Random springs in a harmonic four-dimensional hypercubic lattice: the zero-point energy

Atoms of mass 1 on the infinite four-dimensional hypercubic lattice have one displacement x each. A site has 8 neighbours. A bond costs ½K(x_i − x_j)², with K = 1, and each site has a tether x². Independently, with probability 1/5, each bond has its stiffness multiplied by 1/9.
Bound the quantum ground-state energy per atom, e, with ħ = 1.

Bounds and ranges, including those in percent, are rounded outwards (lower ends down, upper ends up). Gaps and other percentages come from the printed bounds.

Let ξ = 1 or 1/9 be the factor on a bond's stiffness, so that ξ_k = ⟨ξᵏ⟩ = 37/45, 65/81, 2917/3645, 5249/6561. With D the force-constant matrix in mass-weighted coordinates, e = ½ tr √D per atom. This is 1.564061 to 1.564067 if every ξ = 1, and 0.848566 to 0.848567 if every ξ = 1/9. It is jointly concave in the ξ's and, as a trace norm, jointly convex in their square roots. By Jensen's inequality, the uniform crystal with ξ = 37/45 gives e ≤ 1.4500, and that with ξ = 169/225 = ⟨√ξ⟩² gives e ≥ 1.4017. Raising one ξ lowers D^(−1/2), and with it the slope of e in any other, so e is also concave in the probability. Two pure domains thus give e ≥ 4/5 × 1.564061 + 1/5 × 0.848566 ≥ 1.4209.

At most μ₀ = 1 mode per atom can have ω > 0. The moments μ_k = tr Dᵏ per atom are sums over closed walks on the springs. Staying on one has the weight K(1/m_i + 1/m_j), and stepping to another at the same atom ±K/m (a tether is a spring with one end fixed). Using one bond j times brings a factor ξ_j:
μ₁ = 2 + 8ξ₁ = 386/45
μ₂ = 4 + 32ξ₁ + 16ξ₂ + 56ξ₁² = 164044/2025
μ₃ = 8 + 96ξ₁ + 96ξ₂ + 336ξ₁² + 32ξ₃ + 336ξ₁ξ₂ + 336ξ₁³ ≈ 825.1971
μ₄ = 16 + 256ξ₁ + 384ξ₂ + 1344ξ₁² + 256ξ₃ + 2688ξ₁ξ₂ + 2688ξ₁³ + 64ξ₄ + 896ξ₁ξ₃ + 504ξ₂² + 4144ξ₁²ξ₂ + 1728ξ₁⁴ ≈ 8919.094

Now 2e sums ω over the modes, and μ_k sums ω²ᵏ. By Hölder's inequality, e ≤ ½√(μ₀μ₁) ≤ 1.4644 and e ≥ ½√(μ₁³/μ₂) ≥ 1.3956. Polynomials that are nonnegative for ω ≥ 0 and have no odd power beyond ω, summed over the modes, do better:
(ω − 3)⁴(ω² + 12ω + 45) = ω⁶ − 45ω⁴ + 1215ω² − 3888ω + 3645 ≥ 0, so 7776e ≤ 3645μ₀ + 1215μ₁ − 45μ₂ + μ₃, or e ≤ 1.4464.
ω(ω − 3)⁴(ω³ + 12ω² + 52.2ω + 86.4) = ω⁸ − 37.8ω⁶ + 567ω⁴ − 5103ω² + 6998.4ω ≥ 0, so 13996.8e ≥ 5103μ₁ − 567μ₂ + 37.8μ₃ − μ₄, or e ≥ 1.4370.

Such polynomials with n double roots need the moments up to μ_2n, and the best roots are Gauss nodes. The moments are exact, from an expansion in the fluctuations of ξ with the listed number of terms.
n | μ_2n/μ_(2n−1) | terms | e ≥ | e ≤ | gap/upper bound | seconds from n − 1 to n
2 | 10.8 | 477 | 1.4399 | 1.4458 | 0.41% | 0.002
3 | 11.8 | 8501 | 1.44415 | 1.44492 | 0.053% | 0.02
4 | 12.4 | 148091 | 1.444714 | 1.444841 | 0.0088% | 0.6
5 | 13.0 | 2553555 | 1.444807 | 1.444831 | 0.0017% | 17
In all, 1.444807 ≤ e ≤ 1.444831.

The random mixture lies 1.677% to 1.680% above two pure domains. At other probabilities, with n = 4:
probability | μ₁ | μ₂ | e ≥ | e ≤ | excess over domains
0.1 | 418/45 | 21164/225 | 1.505404 | 1.505538 | 0.863% to 0.873%
0.25 | 74/9 | 2020/27 | 1.413493 | 1.413616 | 2.043% to 2.053%
0.5 | 58/9 | 3820/81 | 1.247349 | 1.247457 | 3.401% to 3.411%
0.75 | 14/3 | 676/27 | 1.060953 | 1.061021 | 3.261% to 3.269%
0.9 | 3.6 | 3244/225 | 0.937040 | 0.937067 | 1.839% to 1.843%